Interpolating in the repulsion: masses 3/2, 1 and ∞ and charges −1, −1.1 and 1.2

In the 3D continuum (ħ = 1), three particles with masses 3/2, 1 and ∞ and charges −1, −1.1 and 1.2 have
H = p₁²/3 + p₂²/2 + 1.1/r₁₂ − 1.2/r₁₃ − 1.32/r₂₃.
E is the bottom of the spectrum, with particle 3 fixed.

Final and intermediate bounds are rounded outwards (lower ones down, upper ones up), with their coefficients rounded in the safe direction. Gaps come from the printed bounds.

1. Bazley's bound. Without 1.1/r₁₂ the ground state is exp(−1.8r₁₃ − 1.32r₂₃), at −1.08 − 0.8712 = −1.9512, and the next level is 0.6534 higher. That alone gives E ≥ −1.9512. The bare ground state has ⟨r₁₂⟩ = 3/3.6 + 3/2.64 − (3·1.8² + 7·1.8·1.32 + 3·1.32²)/(2·3.12³) ≤ 1.450, so by Cauchy–Schwarz 1.1/r₁₂ is at least 1.1/1.450 times its projector. That lifts this one state and leaves the next level where it is.
E ≥ −1.9512 + min(1.1/1.450, 0.6534) = −1.2978. Let E(c) be the energy with c/r₁₂ as the repulsion. The same value −1.2978 already bounds E(0.948), since 0.6534·1.450 ≤ 0.948, so the rest of the repulsion has gone unused.

2. A coupling at which nothing binds. Below the threshold, the deeper atom's energy, E(c) would be an eigenvalue (HVZ theorem), with an eigenfunction ψ. Following Lieb, take the inner product of its equation with r₁₃ψ. The p₁² term is positive by Hardy's inequality, particle 2's atom minus E(c) is positive, and particle 1's attraction gives minus its coupling. Adding the same for r₂₃ψ, c⟨(r₁₃ + r₂₃)/r₁₂⟩ is less than the sum of the attractive couplings, and it is at least c by the triangle inequality. At c = 1.2 + 1.32 = 2.52 no eigenvalue can lie below the threshold, so E(2.52) = −1.08.

3. Chords. E(c) is an infimum of linear functions, so it lies above its chords. More is true: after the best dilation a state has √(−⟨H⟩) = (net attraction)/(2√(kinetic energy)), which is linear in c, so their supremum √(−E) is convex and lies below its chords.
On the chord from c = 0 to 2.52, E = E(1.1) gives the far end the weight 1.1/2.52 = 55/126:
E ≥ −(71/126)·1.9512 − (55/126)·1.08 ≥ −1.5710,
E ≥ −((71/126)·√1.9512 + (55/126)·√1.08)² ≥ −1.5395.
On the chord from c = 0.948 to 2.52, E = E(1.1) gives the far end the weight (1.1 − 0.948)/(2.52 − 0.948) = 38/393:
E ≥ −(355/393)·1.2978 − (38/393)·1.08 ≥ −1.2768,
E ≥ −((355/393)·√1.2978 + (38/393)·√1.08)² ≥ −1.2759.

4. A trial state. Any state's mean energy bounds E from above. Put r₁₂ = x + y, r₁₃ = x + z, r₂₃ = y + z, with volume r₁₂r₁₃r₂₃ dx dy dz. For the weight exp(−αx − βy − γz), let Π = αβγ. In units of 1/Π³, the overlap (the integral of 1) is 2(α + β + γ)(αβ + αγ + βγ) − 4Π, and the integral of 1/r₁₂ is 2α²β² + (α + β + γ)Π. By parts, ψ = e^(−F) has ⟨p²⟩ = ⟨∇²F⟩/2. Between two exponentials with exponents a, b and a′, b′ at a particle, its p² gives (a + b)(a′ + b′) − (ab′ + a′b)(1 − cos θ), with θ the angle there, and the integral of 1 − cos θ₁ is 4α²(β + γ). Take ψ = φ + 2χ/3, with φ = exp(r₁₂ − 12r₁₃ − 4r₂₃) and χ = exp(3r₁₂ − 9r₁₃ − 11r₂₃).
φ² has (α, β, γ) = (22, 6, 32), Π = 4224 and overlap 2·60·1028 − 4·4224 = 106464. 1/r₁₂ gives 2·132² + 253440 = 288288, 1/r₁₃ gives 2·704² + 253440 = 1244672 and 1/r₂₃ gives 2·192² + 253440 = 327168.
Then p₁² gives −288288 + 12·1244672 = 14647776 and p₂² gives −288288 + 4·327168 = 1020384. The kinetic energy is (1/3)·14647776 + (1/2)·1020384 = 5392784 and the net attraction is −1.1·288288 + 1.2·1244672 + 1.32·327168 = 1608351.36.
φχ has (α, β, γ) = (17, 11, 36), Π = 6732 and overlap 2·64·1195 − 4·6732 = 126032. 1/r₁₂ gives 2·187² + 430848 = 500786, 1/r₁₃ gives 2·612² + 430848 = 1179936 and 1/r₂₃ gives 2·396² + 430848 = 744480. The three 1 − cos θ give 54332, 25652 and 145152.
Then p₁² gives 66·126032 + 45·54332 = 10763052 and p₂² gives 24·126032 + 23·25652 = 3614764. The kinetic energy is (1/3)·10763052 + (1/2)·3614764 = 5395066 and the net attraction is −1.1·500786 + 1.2·1179936 + 1.32·744480 = 1847772.2.
χ² has (α, β, γ) = (12, 16, 40), Π = 7680 and overlap 2·68·1312 − 4·7680 = 147712. 1/r₁₂ gives 2·192² + 522240 = 595968, 1/r₁₃ gives 2·480² + 522240 = 983040 and 1/r₂₃ gives 2·640² + 522240 = 1341440.
Then p₁² gives −3·595968 + 9·983040 = 7059456 and p₂² gives −3·595968 + 11·1341440 = 12967936. The kinetic energy is (1/3)·7059456 + (1/2)·12967936 = 8837120 and the net attraction is −1.1·595968 + 1.2·983040 + 1.32·1341440 = 2294784.
Relative to φ², the other two have the weights (4/3)·(32/51)³ ≈ 0.3293655 and (4/9)·(11/20)³ ≈ 0.07394444. The sums are about 158897 for the norm, 7823190 for the kinetic energy and 2386630 for the attraction.
Multiplying the exponents by λ gives ⟨H⟩ ≤ 49.2344λ² − 15.0199λ. At λ ≈ 0.1525, E ≤ −15.0199²/(4·49.2344) ≤ −1.1455.

Result: −1.2759 ≤ E ≤ −1.1455. Relative to the threshold's magnitude, 1.08, the gaps are 74.6% (no repulsion), 14.1% (Bazley), 39.4% (chord from 0), 36.5% (its square-root form), 12.2% (chord from 0.948) and 12.1% (square-root chord from 0.948). A large basis gives −1.1503 (uncertified), 0.1256 above the lower bound and 0.0048 below the upper. The last particle's binding energy is between 0.0655 and 0.1959.

Second case. Three particles with masses 3/2, 1 and ∞ and charges −1, −1.2 and 1.2 have
H = p₁²/3 + p₂²/2 + 1.2/r₁₂ − 1.2/r₁₃ − 1.44/r₂₃.

1. Bazley's bound. Without 1.2/r₁₂ the ground state is exp(−1.8r₁₃ − 1.44r₂₃), at −1.08 − 1.0368 = −2.1168, and the next level is 0.7776 higher. That alone gives E ≥ −2.1168. The bare ground state has ⟨r₁₂⟩ = 3/3.6 + 3/2.88 − (3·1.8² + 7·1.8·1.44 + 3·1.44²)/(2·3.24³) ≤ 1.374, so by Cauchy–Schwarz 1.2/r₁₂ is at least 1.2/1.374 times its projector.
E ≥ −2.1168 + min(1.2/1.374, 0.7776) = −1.3392. The same value −1.3392 already bounds E(1.07), since 0.7776·1.374 ≤ 1.07, so the rest of the repulsion has gone unused.

2. A coupling at which nothing binds. At c = 1.2 + 1.44 = 2.64 no eigenvalue can lie below the threshold, so E(2.64) = −1.08.

3. Chords.
On the chord from c = 0 to 2.64, E = E(1.2) gives the far end the weight 1.2/2.64 = 5/11:
E ≥ −(6/11)·2.1168 − (5/11)·1.08 ≥ −1.6456,
E ≥ −((6/11)·√2.1168 + (5/11)·√1.08)² ≥ −1.6027.
On the chord from c = 1.07 to 2.64, E = E(1.2) gives the far end the weight (1.2 − 1.07)/(2.64 − 1.07) = 13/157:
E ≥ −(144/157)·1.3392 − (13/157)·1.08 ≥ −1.3178,
E ≥ −((144/157)·√1.3392 + (13/157)·√1.08)² ≥ −1.3167.

4. A trial state. Take ψ = φ + 2χ/3, with φ = exp(r₁₂ − 10r₁₃ − 4r₂₃) and χ = exp(2r₁₂ − 6r₁₃ − 9r₂₃).
φ² has (α, β, γ) = (18, 6, 28), Π = 3024 and overlap 2·52·780 − 4·3024 = 69024. 1/r₁₂ gives 2·108² + 157248 = 180576, 1/r₁₃ gives 2·504² + 157248 = 665280 and 1/r₂₃ gives 2·168² + 157248 = 213696.
Then p₁² gives −180576 + 10·665280 = 6472224 and p₂² gives −180576 + 4·213696 = 674208. The kinetic energy is (1/3)·6472224 + (1/2)·674208 = 2494512 and the net attraction is −1.2·180576 + 1.2·665280 + 1.44·213696 = 889367.04.
φχ has (α, β, γ) = (13, 10, 29), Π = 3770 and overlap 2·52·797 − 4·3770 = 67808. 1/r₁₂ gives 2·130² + 196040 = 229840, 1/r₁₃ gives 2·377² + 196040 = 480298 and 1/r₂₃ gives 2·290² + 196040 = 364240. The three 1 − cos θ give 26364, 16800 and 77372.
Then p₁² gives 36·67808 + 26·26364 = 3126552 and p₂² gives 21·67808 + 17·16800 = 1709568. The kinetic energy is (1/3)·3126552 + (1/2)·1709568 = 1896968 and the net attraction is −1.2·229840 + 1.2·480298 + 1.44·364240 = 825055.2.
χ² has (α, β, γ) = (8, 14, 30), Π = 3360 and overlap 2·52·772 − 4·3360 = 66848. 1/r₁₂ gives 2·112² + 174720 = 199808, 1/r₁₃ gives 2·240² + 174720 = 289920 and 1/r₂₃ gives 2·420² + 174720 = 527520.
Then p₁² gives −2·199808 + 6·289920 = 1339904 and p₂² gives −2·199808 + 9·527520 = 4348064. The kinetic energy is (1/3)·1339904 + (1/2)·4348064 = 7862000/3 and the net attraction is −1.2·199808 + 1.2·289920 + 1.44·527520 = 867763.2.
Relative to φ², the other two have the weights (4/3)·(1512/1885)³ ≈ 0.6881134 and (4/9)·(9/10)³ = 0.324. The sums are about 137342.3 for the norm, 4648937 for the kinetic energy and 1738254 for the attraction.
Multiplying the exponents by λ gives ⟨H⟩ ≤ 33.8493λ² − 12.6563λ. At λ ≈ 0.1870, E ≤ −12.6563²/(4·33.8493) ≤ −1.1830.

Result: −1.3167 ≤ E ≤ −1.1830. Relative to the threshold's magnitude, 1.08, the gaps are 86.5% (no repulsion), 14.5% (Bazley), 42.8% (chord from 0), 38.9% (its square-root form), 12.5% (chord from 1.07) and 12.4% (square-root chord from 1.07). A large basis gives −1.1899 (uncertified). The last particle's binding energy is between 0.103 and 0.2367.